TM gap above band 2 of a rectangular photonic crystal of square rods, with plane group p2gg

Light in the plane of an infinite crystal obeys −∇²E = (2πν)² εE, for the field perpendicular to the plane, where ν is 1 over the vacuum wavelength. The cell is spanned by perpendicular vectors of lengths 1 and 1.25. With centres in fractional coordinates, ε = 12 in squares of side 0.16 (parallel to the axes) centred at (0, 0) and (1/2, 1/2); ε = 12 in squares of side 0.1 (parallel to the axes) centred at (0.15, 0.65), (0.35, 0.15), (0.65, 0.85) and (0.85, 0.35); and ε = 1 elsewhere. Bound max ν₂(k) and min ν₃(k) over the Brillouin zone.

Bounds, including that on |k|, are rounded outwards (lower ones down, upper ones up). So are the percentages that bound gap/midgap, which come from the printed bounds on ν.

Wave vectors are listed in the reciprocal basis, so exp(2πi G·r) is periodic for integers G = (h, j), and |G|² = h² + 0.64j². The squares fill f = 2×0.16²/1.25 ≈ 0.04096 and 4×0.1²/1.25 ≈ 0.03200 of the cell. So ε has mean 1.803 and Fourier coefficients 11 × Σ f F S, where F is the product of sin x/x at x = π × side × each Cartesian component of G, and S is the mean of exp(−2πi G·r) over the centres. These are the first few, with each entry calculated from unrounded values:

G | G² | F | S | coefficient
(0, 1) | 0.64 | 0.973, 0.990 | 0, 0 | 0
(1, 0) | 1 | 0.958, 0.984 | 0, 0 | 0
(1, 1) | 1.64 | 0.933, 0.973 | 1, −0.345 | 0.302
(0, 2) | 2.56 | 0.896, 0.958 | 1, −0.309 | 0.299
(1, 2) | 3.56 | 0.858, 0.943 | 0, −0.769 | −0.255
(2, 0) | 4 | 0.840, 0.935 | 1, −0.309 | 0.277
(2, 1) | 4.64 | 0.817, 0.926 | 0, 0.769 | 0.251

Write [g] for a function's matrix in the kept plane waves. Ritz's method, with [ε], gives upper bounds. By Cauchy–Schwarz, multiplication by a positive g is at least the operator that is [1/g]⁻¹ on those waves and 0 on the rest. Apply that to g = c − ε, with a constant c > 12. The omitted waves then decouple and see ε = c. So replacing [ε] by c − [1/g]⁻¹ gives lower bounds, so long as each omitted wave has |k + G|² ≥ cν².

Symmetry and time reversal leave 1/4 of the zone, a quadrilateral with corners Γ = (0, 0), Y = (0, 1/2), X = (1/2, 0) and S = (1/2, 1/2). There |k| ≤ 0.641, so c = (least omitted |G| − 0.641)²/0.67², rounded down, serves up to ν = 0.67. Where a coarse search puts the edges:

waves | next G² | c | ν₂ at Γ | ν₃ at S | time
15 | 4 | 4.11 | ≤ 0.506, no lower bound | ≤ 0.517, no lower bound | 4 ms
47 | 11.56 | 16.9 | [0.428, 0.484] | [0.429, 0.508] | 10 ms
133 | 35.24 | 62.4 | [0.4723, 0.4779] | [0.4948, 0.5028] | 36 ms
353 | 89.96 | 174 | [0.4761, 0.4775] | [0.5001, 0.5015] | 0.3 s

With 353 waves, the symmetry points and corners have:

k | vacuum ν² | ν₂ | ν₃
Γ | 0, 16/25 (×2) | [0.476, 0.478] | [0.603, 0.606]
Y | 4/25 (×2), 29/25 (×4) | [0.289, 0.291] | [0.627, 0.630]
X | 1/4 (×2), 0.89 (×4) | [0.354, 0.356] | [0.588, 0.591]
S | 0.41 (×4) | [0.410, 0.412] | [0.500, 0.502]

The quadratic form is convex in k. So on a triangle, the top Ritz value in the centre's two lowest states is greatest at a corner, and bounds ν₂ from above. Five triangles give ν₂ ≤ 0.5226:

corners | its ν there
Γ, (0, 1/4), (1/4, 1/4) | 0.5047, 0.4220, 0.4401
Γ, X, (1/4, 1/4) | 0.5226, 0.4548, 0.4570
(0, 1/4), Y, (1/4, 1/4) | 0.4170, 0.3002, 0.4471
(1/4, 1/4), Y, S | 0.4460, 0.3036, 0.4538
(1/4, 1/4), X, S | 0.4856, 0.3891, 0.4480

For ν₃, take the lower-bound form, replace it by its tangent in k at the centre, and add a large penalty, of rank two, on its own two lowest states there. The least eigenvalue is then at most ν₃², and concave in k, so it's least at a corner. Five triangles give ν₃ ≥ 0.4485:

corners | its ν there
Γ, Y, (1/4, 1/4) | 0.5576, 0.6048, 0.5423
Γ, X, (1/4, 1/4) | 0.5732, 0.4958, 0.5357
(1/4, 1/4), Y, (1/4, 1/2) | 0.5388, 0.6184, 0.5708
(1/4, 1/4), (1/4, 1/2), S | 0.5457, 0.5651, 0.4575
(1/4, 1/4), X, S | 0.5076, 0.5584, 0.4485

Now bisect the worst cell repeatedly, each half keeping its parent's bound if that is better.

triangles | max ν₂ ≤ | min ν₃ ≥ | gap/midgap ≥ | time
2 + 2 | 0.5646 | 0.3934 | not proved | 0.2 s
5 + 5 | 0.5226 | 0.4485 | not proved | 0.5 s
20 + 20 | 0.4795 | 0.4970 | 3.5% | 2.4 s
80 + 80 | 0.4775 | 0.5001 | 4.6% | 9.6 s

So 0.4775 < ν < 0.5001 has no TM mode. Conversely ν₂ ≥ 0.4761 at Γ and ν₃ ≤ 0.5015 at S, which encloses both edges and limits the ratio to 5.2%. Before rounding, the cutoff's uncertainty in those two levels makes up nearly all of the enclosures' combined width. Those two Ritz states hold 79% and 48% of their electric energy where ε = 12.

TE modes fill this gap: band 2 runs from below 0.377 at Y to above 0.669 at Γ.

With 147 waves and other sizes:

side | max ν₂ | min ν₃
0.13, 0.07 | [0.528, 0.539] | [0.552, 0.565]
0.15, 0.09 | [0.488, 0.497] | [0.511, 0.524]
0.17, 0.11 | [0.453, 0.461] | [0.472, 0.483]
0.19, 0.13 | [0.423, 0.431] | [0.436, 0.445]